Casimir bounds for Cr₁₀Mn₄ as a pair of 7-rings joined by one bond

Sites 1, 2, 3, 6…10, 13, 14 are Cr³⁺ (s = 3/2); sites 4, 5, 11, 12 are Mn²⁺ (s = 5/2). H = Σ J Sᵢ·Sⱼ over 15 bonds (model values, cm⁻¹):
J = 10 on 1–2, 1–7, 2–3, 6–7, 8–9, 8–14, 9–10, 13–14
J = 8 on 3–4, 5–6, 10–11, 12–13
J = 4 on 1–8
J = 1 on 4–5, 11–12
Bound E₀, the lowest of its 1.4×10⁹ energies, by splitting H into solvable pieces.

Bounds, including those in the coupled state's steps, are rounded outwards (lower ones down, upper ones up). Gaps, the slack and its shares come from the printed numbers.

If H is a sum of pieces, E₀ is at least the sum of their lowest eigenvalues. S(A) sums the spins on the sites A, so S(A)² = Σ s(s+1) + 2Σ Sᵢ·Sⱼ. Two such spins of sizes a and b, coupled to c (written a ⊗ b → c), have S(A)·S(B) = [c(c+1) − a(a+1) − b(b+1)]/2. Images are under the 8 symmetries generated by (9 14)(10 13)(11 12), (2 7)(3 6)(4 5) and (1 8)(2 9)(3 10)(4 11)(5 12)(6 13)(7 14).

Minimizing each bond, E₀ ≥ −8×10×(3/2)×(3/2 + 1) − 4×(3/2)×(3/2 + 1) − 4×8×(3/2)×(5/2 + 1) − 2×(5/2)×(5/2 + 1) = −500.5. That would need S₁·S(2,7,8) = −3×3.75 = −11.25, below its minimum −8.25.

A star is a site with some of its neighbours. A linear program shares the couplings among stars:
  2 S₁·S(2,7,8) ≥ −2×(3/2)×(9/2 + 1) = −16.5; likewise S₈·S(1,9,14)
  5.5 S₁·S(2,7) ≥ −5.5×(3/2)×(3 + 1) = −33; likewise S₈·S(9,14)
  2.5 S₂·S(1,3) ≥ −2.5×(3/2)×(3 + 1) = −15; likewise S₇·S(1,6), S₉·S(8,10) and S₁₄·S(8,13)
  7.5 S₃·S(2,4) ≥ −7.5×(3/2)×(4 + 1) = −56.25; likewise S₆·S(5,7), S₁₀·S(9,11) and S₁₃·S(12,14)
  0.5 S₄·S(3,5) ≥ −0.5×(5/2)×(4 + 1) = −6.25; likewise S₅·S(4,6), S₁₁·S(10,12) and S₁₂·S(11,13)
Pairs in several pieces get their full J: 5.5 + 2.5 + 2 = 10 on 1–2; 2×2 = 4 on 1–8; 7.5 + 2.5 = 10 on 2–3; 7.5 + 0.5 = 8 on 3–4; 2×0.5 = 1 on 4–5 (and pairs equivalent by symmetry). So E₀ ≥ −2×16.5 − 2×33 − 4×15 − 4×56.25 − 4×6.25 = −409.

Any state's mean energy bounds E₀ from above. A collinear state with 2, 4, 5, 7, 8, 10, 13 down frustrates 4–5, 11–12 and gives −4×30 − 8×22.5 − 9 + 2×6.25 = −296.5. In a coupled state Sᵢ acts as gᵢS(A) (projection theorem), with g = 1 at first. Joining A to B adds the energy K times the product S(A)·S(B), where K = Σ J gᵢgⱼ over the bonds between them:
  Align S(2,4) to 4: g = 3/8 for s = 3/2 and 5/8 for s = 5/2.
  Align S(5,7) to 4: g = 3/8 for s = 3/2 and 5/8 for s = 5/2.
  Align S(9,11) to 4: g = 3/8 for s = 3/2 and 5/8 for s = 5/2.
  Align S(12,14) to 4: g = 3/8 for s = 3/2 and 5/8 for s = 5/2.
  S(12,14) with S₁₃, 4 ⊗ 3/2 → 5/2: product (8.75 − 20 − 3.75)/2 = −7.5, K = 8×(5/8) + 10×(3/8) = 8.75, energy −65.625; g scales by (20 − 7.5)/8.75 = 10/7 and −3/7.
  S(5,7) with S₆, 4 ⊗ 3/2 → 5/2: product (8.75 − 20 − 3.75)/2 = −7.5, K = 8×(5/8) + 10×(3/8) = 8.75, energy −65.625; g scales by (20 − 7.5)/8.75 = 10/7 and −3/7.
  S(2,4) with S₃, 4 ⊗ 3/2 → 5/2: product (8.75 − 20 − 3.75)/2 = −7.5, K = 10×(3/8) + 8×(5/8) = 8.75, energy −65.625; g scales by (20 − 7.5)/8.75 = 10/7 and −3/7.
  S(2,3,4) with S(5,6,7), 5/2 ⊗ 5/2 → 5: product (30 − 8.75 − 8.75)/2 = 6.25, K = 1×(25/28)×(25/28) = 625/784, energy < 4.983; g scales by 1/2 and 1/2.
  S₁ with S(2…7), 3/2 ⊗ 5 → 7/2: product (15.75 − 3.75 − 30)/2 = −9, K = 2×10×(15/56) = 75/14, energy −675/14; g scales by (3.75 − 9)/15.75 = −1/3 and 4/3.
  S(9,11) with S₁₀, 4 ⊗ 3/2 → 5/2: product (8.75 − 20 − 3.75)/2 = −7.5, K = 10×(3/8) + 8×(5/8) = 8.75, energy −65.625; g scales by (20 − 7.5)/8.75 = 10/7 and −3/7.
  S(1…7) with S₈, 7/2 ⊗ 3/2 → 5: product (30 − 15.75 − 3.75)/2 = 5.25, K = 4×(−1/3) = −4/3, energy −7; g scales by (15.75 + 5.25)/30 = 7/10 and 3/10.
  S(9,10,11) with S(12,13,14), 5/2 ⊗ 5/2 → 5: product (30 − 8.75 − 8.75)/2 = 6.25, K = 1×(25/28)×(25/28) = 625/784, energy < 4.983; g scales by 1/2 and 1/2.
  S(1…8) with S(9…14), 5 ⊗ 5 → 0: product (0 − 30 − 30)/2 = −30, K = 2×10×(15/56)×(3/10) = 45/28, energy −675/14.
So E₀ ≤ −4×65.625 + 2×4.983 − 2×675/14 − 7 < −355.96, with S = 0.

method | certified E₀ | relative gap to −370.50
15 bonds | ≥ −500.50 | 35%
+ 20 stars | ≥ −409.00 | 10%
+ mixtures of S(A)², S(B)², S(A)·S(B) on pairs, ≤ 6 connected sites, stars or bicliques (<0.1 s) | ≥ −406.51 | 9.7%
SDP, ⟨O†O⟩ ≥ 0 for O linear in the spins (22 moments, <0.1 s) | ≥ −482.43 | 30%
SDP, O quadratic (704 moments, 0.6 s) | ≥ −374.93 | 1.2%
collinear | ≤ −296.50 | 20%
coupled | ≤ −355.96 | 3.9%
matrix-product state (80 multiplets kept, S = 0, 2 s) | ≤ −370.50 | 0

Uncertified ⟨Sᵢ·Sⱼ⟩, averaged over images, in the matrix-product state (coupled state in brackets): −2.67 (−2.41) on 1–2, −1.83 (−1.75) on 1–8, −2.55 (−2.81) on 2–3, −4.54 (−4.69) on 3–4, −4.43 (4.98) on 4–5. The last split's slack, −370.5 + 409 = 38.5, divides among its pieces by how far their means in that state (from unrounded correlations) exceed their minima:
piece | mean | minimum | share with images
7.5 S₃·S(2,4) | −53.2 | −56.25 | 32%
2.5 S₂·S(1,3) | −13.07 | −15 | 20%
5.5 S₁·S(2,7) | −29.4 | −33 | 19%
0.5 S₄·S(3,5) | −4.5 | −6.25 | 18%
2 S₁·S(2,7,8) | −14.35 | −16.5 | 11%